Sharing out the kinetic energy in LiH₃⁵⁺ as a kite

Nuclei 1,2 (charge 1) are at height z = 0, 0.25 from the z axis, at azimuths 0° and 180°; nucleus 3 (charge 1) is at (0,0,0.7); nucleus 4 (charge 3) is at (0,0,−0.4). They are held fixed. An electron in ℝ³, at distances r₁, …, r₄ from them, has H = −½Δ − 1/r₁ − 1/r₂ − 1/r₃ − 3/r₄ in atomic units. How well do fragments of fewer than 4 nuclei bound its ground energy E from below?

Bounds are rounded outwards (lower ones down, upper ones up). Gaps, and the percentages of them closed, come from the printed bounds.

The point group C₂v makes the sites within {1,2} equivalent. The distances are
site | to 1 | to 2 | to 3 | to 4
1 | 0 | 0.5 | 0.743 | 0.472
3 | 0.743 | 0.743 | 0 | 1.1
4 | 0.472 | 0.472 | 1.1 | 0

If H is an average of Hamiltonians with charges on fewer sites, E is at least the average of their ground energies, since H's ground state is a trial state for each of these fragments. If each fragment's weight is shared among its images under C₂v, it's enough to match the total charges 2 on {1,2}, 1 on {3} and 3 on {4}. Single atoms do best with charge 6 each and the weights 1/3, 1/6 and 1/2, which gives E ≥ −18. For more sites, a search with linear programs picks weights, and charges in steps of 0.5. Pairs are certified in spheroidal coordinates, larger fragments by Birman–Schwinger.

With nearest-neighbour pairs:
−½Δ − 3.5/r₁ − 4/r₃ (sites 0.743 apart) ≥ −13.418, weight 1/4
−½Δ − 1.5/r₁ − 4/r₄ (sites 0.472 apart) ≥ −11.175, weight 3/4
The charges add up: (1/4)(3.5) + (3/4)(1.5) = 2 on {1,2}; (1/4)(4) = 1 on {3}; (3/4)(4) = 3 on {4}. So E ≥ −(1/4)(13.418) − (3/4)(11.175) ≥ −11.736.

With all pairs:
−½Δ − 3/r₁ − 3/r₂ (sites 0.5 apart) ≥ −11.241, weight 1/13
−½Δ − 2.5/r₁ − 3/r₄ (sites 0.472 apart) ≥ −10.055, weight 8/13
−½Δ − 3/r₃ − 3.5/r₄ (sites 1.1 apart) ≥ −9.098, weight 2/13
−½Δ − 3.5/r₃ − 4/r₄ ≥ −11.388, weight 2/13
The charges add up: (1/13)(6) + (8/13)(2.5) = 2 on {1,2}; (2/13)(3) + (2/13)(3.5) = 1 on {3}; (8/13)(3) + (2/13)(3.5) + (2/13)(4) = 3 on {4}. So E ≥ −(1/13)(11.241) − (8/13)(10.055) − (2/13)(9.098) − (2/13)(11.388) ≥ −10.205.

With triples:
−½Δ − 1.5/r₁ − 1.5/r₂ − 3/r₄ (sites 0.5, 0.472, 0.472 apart) ≥ −10.791, weight 1/2
−½Δ − 1/r₁ − 2/r₃ − 3/r₄ (sites 0.743, 0.472, 1.1 apart) ≥ −8.507, weight 1/2
The charges add up: (1/2)(3) + (1/2)(1) = 2 on {1,2}; (1/2)(2) = 1 on {3}; (1/2)(3) + (1/2)(3) = 3 on {4}. So E ≥ −(1/2)(10.791) − (1/2)(8.507) ≥ −9.649.

All 4 nuclei together, with 14 Sturmian shells each, give −9.546 ≤ E ≤ −9.535 in 1.3 s. Gaps are measured from −9.535.
fragments | site sets tried | lower | gap/(−E) | previous gap closed | added time
atoms | 3 | −18 | 89% | – | –
nearest-neighbour pairs | 2 | −11.736 | 23% | 74% | 0.4 s
all pairs | 4 | −10.205 | 7.0% | 70% | 0.3 s
triples | 3 | −9.649 | 1.2% | 83% | 6.0 s

By weight, the chosen pairs are 0.667 apart, against 0.672 over all 6 pairs. Searching again without one pair and its equivalents takes −10.205 to −11.736 for {3,4}, −11.331 for {1,4} and −10.216 for {1,2}. The pair bound lets each fragment choose its own state, with these uncertified moments:
state | ⟨−½Δ⟩ | ⟨1/r⟩ at 1,2 | ⟨1/r⟩ at 3 | ⟨1/r⟩ at 4
{1,2}, charges 3, 3 | 6.63 | 2.98 | – | –
{1,4}, charges 2.5, 3 | 6.28 | 2.76 | – | 3.15
{3,4}, charges 3, 3.5 | 5.48 | – | 1.30 | 3.05
{3,4}, charges 3.5, 4 | 7.26 | – | 1.23 | 3.58
all 4 | 5.6 | 2.24 | 1.06 | 3.19
On average they pay 6.33 of kinetic energy for 16.5 of attraction, where the real state pays 5.6 for 15.1.